When does the finite-range well √r (1 − r²)² first bind in two dimensions, |m| = 1? Pointwise and averaged bounds

Take H = −∇² − g v(r) (ħ = 1, mass ½) in the continuum in two dimensions, with v(r) = √r (1 − r²)² for r < 1 and v = 0 beyond. Bound states with |m| = 1 appear at g = g₁, g₂, …. Write the radial function at zero energy as r f, and bound g₁ by iterating from f₀ = 1. Compare the start 1 − r²/2, and the case of |m| = 2.

Bounds are rounded outwards (lower ones down, upper ones up), and Temple's parameter ρ is rounded down. Errors and gaps come from the printed numbers.

Let h = Gf be the bounded solution of −h″ − 3h′/r = v f on r ≤ 1 with h′(1) = −2h(1), which joins on to the radial function 1/r outside. G has a positive kernel and eigenvalues 1/gⱼ, so g₁ lies between the extremes of f/Gf for any positive f (Collatz–Wielandt). Put fₙ₊₁ = Gfₙ.

v f₀ = √r − 2r^(5/2) + r^(9/2)
f₁ = 32/585 − 4r^(5/2)/45 + 8r^(9/2)/117 − 4r^(13/2)/221
f₀/f₁ has its minimum 1/(32/585) = 585/32 = 18.28125 at r = 0, and has its maximum 1/(32/1989) = 1989/32 = 62.15625 at r = 1.
v f₁ = 32√r/585 − 64r^(5/2)/585 − 4r³/45 + 32r^(9/2)/585 + 16r⁵/65 − 808r⁷/3315 + 16r⁹/153 − 4r¹¹/221
f₂ = 986368/447972525 − 128r^(5/2)/26325 + 256r^(9/2)/68445 + 4r⁵/1575 − 128r^(13/2)/129285 − 16r⁷/4095 + 808r⁹/328185 − 16r¹¹/21879 + 4r¹³/43095
f₁/f₂ has its minimum (32/585)/(986368/447972525) = 765765/30824 ≈ 24.843 at r = 0, and has its maximum (32/1989)/(48896/89594505) = 45045/1528 ≈ 29.480 at r = 1. Then f₃ and f₄ are found in the same way, but not written out.

G is symmetric, so aᵢ₊ⱼ = ∫₀¹ r³ v fᵢ fⱼ dr depends only on i + j, and each aₖ/aₖ₊₁ is a Rayleigh quotient above g₁.
a₀ = 2/9 − 4/13 + 2/17 = 64/1989 ≈ 0.03217697
a₁ = 64/5265 − 128/7605 − 4/315 + 64/9945 + 16/585 − 808/36465 + 16/1989 − 4/3315 = 97792/89594505 ≈ 0.001091496, a₀/a₁ = 45045/1528 ≈ 29.47971
a₂ ≈ 0.000039435253, a₁/a₂ ≈ 27.67817
a₃ ≈ 1.4395731×10⁻⁶, a₂/a₃ ≈ 27.39371
a₄ ≈ 5.2654475×10⁻⁸, a₃/a₄ ≈ 27.34000

Temple's inequality needs a number ρ ≤ g₂. Here Tr G = ∫₀¹ r v dr/2 = 32/585 ≈ 0.054701, so g₁ ≤ a₁/a₂ ≤ 27.68 gives g₂ ≥ 1/(32/585 − 1/27.68) ≥ 53.8. With ρ = 53.8, g₁ ≥ (ρaₖ₊₁ − aₖ)/(ρaₖ₊₂ − aₖ₊₁) if the numerator is positive, and k = 0 gives about 0.0265455/0.00103012. The row for fₙ gives the extremes of fₙ₋₁/fₙ, and then Temple's lower and Rayleigh's upper bound from the unrounded moments up to a₂ₙ, each pair with its relative gap.

iterate | least ratio | greatest | gap/g₁ | Temple | Rayleigh | gap/g₁
f₁ | 18.2 | 62.2 | 161% | 25.7 | 27.68 | 7.2%
f₂ | 24.8 | 29.5 | 17% | 27.284 | 27.340 | 0.20%
f₃ | 26.72 | 27.68 | 3.5% | 27.3248 | 27.32709 | 0.0084%
f₄ | 27.19 | 27.394 | 0.75% | 27.326445 | 27.326542 | 0.00035%

A validated node count gives 27.3265170 < g₁ < 27.3265171, and g₂ ≈ 132.3. Measured from the middle of that interval, the last step divided the least ratio's error by 4.4 and Rayleigh's by 23. Knowing g₂ ≥ 132 would raise Temple's bound at f₂ to 27.32596, and cut its error from 0.16% to 0.0020%.

Starting instead from f₀ = 1 − r²/2:
v f₀ = √r − 5r^(5/2)/2 + 2r^(9/2) − r^(13/2)/2
f₁ = 464/9945 − 4r^(5/2)/45 + 10r^(9/2)/117 − 8r^(13/2)/221 + 2r^(17/2)/357
f₀/f₁ has an interior minimum just above 21.4 at r ≈ 0.044, and has its maximum (1/2)/(176/13923) = 13923/352 ≈ 39.554 at r = 1.
v f₁ = 464√r/9945 − 928r^(5/2)/9945 − 4r³/45 + 464r^(9/2)/9945 + 154r⁵/585 − 2944r⁷/9945 + 2276r⁹/13923 − 220r¹¹/4641 + 2r¹³/357
f₂ = 270976/149324175 − 1856r^(5/2)/447525 + 3712r^(9/2)/1163565 + 4r⁵/1575 − 1856r^(13/2)/2197845 − 22r⁷/5265 + 2944r⁹/984555 − 2276r¹¹/1990989 + 44r¹³/180999 − 2r¹⁵/91035
f₁/f₂ has its minimum (464/9945)/(270976/149324175) = 15015/584 ≈ 25.711 at r = 0, and has its maximum (176/13923)/(128/289289) = 2057/72 ≈ 28.569 at r = 1.
a₀ = 2/9 − 6/13 + 13/34 − 1/7 + 1/50 = 7024/348075 ≈ 0.02017956
a₁ ≈ 0.0007191640, a₀/a₁ = 182492739/6503720 ≈ 28.05975
a₂ ≈ 0.00002619086, a₁/a₂ ≈ 27.45859
So a₁/a₂ gives g₁ ≤ 27.46, an error of 0.49% instead of 1.3%, and f₁/f₂ lies between 25.7 and 28.6, a gap of 11% instead of 17%.

For |m| = 2, the radial function is r²f, −h″ − 5h′/r = v f with h′(1) = −4h(1), and aᵢ₊ⱼ = ∫₀¹ r⁵ v fᵢ fⱼ dr. From f₀ = 1:
v f₀ = √r − 2r^(5/2) + r^(9/2)
f₁ = 16/585 − 4r^(5/2)/65 + 8r^(9/2)/153 − 4r^(13/2)/273
f₀/f₁ has its minimum 1/(16/585) = 585/16 = 36.5625 at r = 0, and has its maximum 1/(16/4641) = 4641/16 = 290.0625 at r = 1.
v f₁ = 16√r/585 − 32r^(5/2)/585 − 4r³/65 + 16r^(9/2)/585 + 1744r⁵/9945 − 968r⁷/5355 + 1136r⁹/13923 − 4r¹¹/273
f₂ = 217472/447972525 − 64r^(5/2)/38025 + 128r^(9/2)/89505 + 4r⁵/2925 − 64r^(13/2)/159705 − 1744r⁷/765765 + 968r⁹/626535 − 1136r¹¹/2297295 + 4r¹³/60333
f₁/f₂ has its minimum (16/585)/(217472/447972525) = 765765/13592 ≈ 56.339 at r = 0, and has its maximum (16/4641)/(128/3318315) = 715/8 = 89.375 at r = 1.
a₀ = 2/13 − 4/17 + 2/21 = 64/4641 ≈ 0.01379013
a₁ = 512/3318315 ≈ 0.0001542952, a₀/a₁ = 715/8 = 89.375
a₂ ≈ 2.0211564×10⁻⁶, a₁/a₂ ≈ 76.34005
a₃ ≈ 2.7536811×10⁻⁸, a₂/a₃ ≈ 73.39835
a₄ ≈ 3.7954859×10⁻¹⁰, a₃/a₄ ≈ 72.55148
Tr G² = 512/2297295 ≈ 0.00022287 and g₁ ≤ a₁/a₂ ≤ 76.35 allow ρ = 139. Temple's quotient at f₂ is about (1.80646×10⁻⁶)/(2.52204×10⁻⁸), so the moments give 71.62 ≤ g₁ ≤ 72.56, while f₁/f₂ lies between 56.3 and 89.4. These gaps are 1.3% and 46% of the node count's g₁ ≈ 72.15.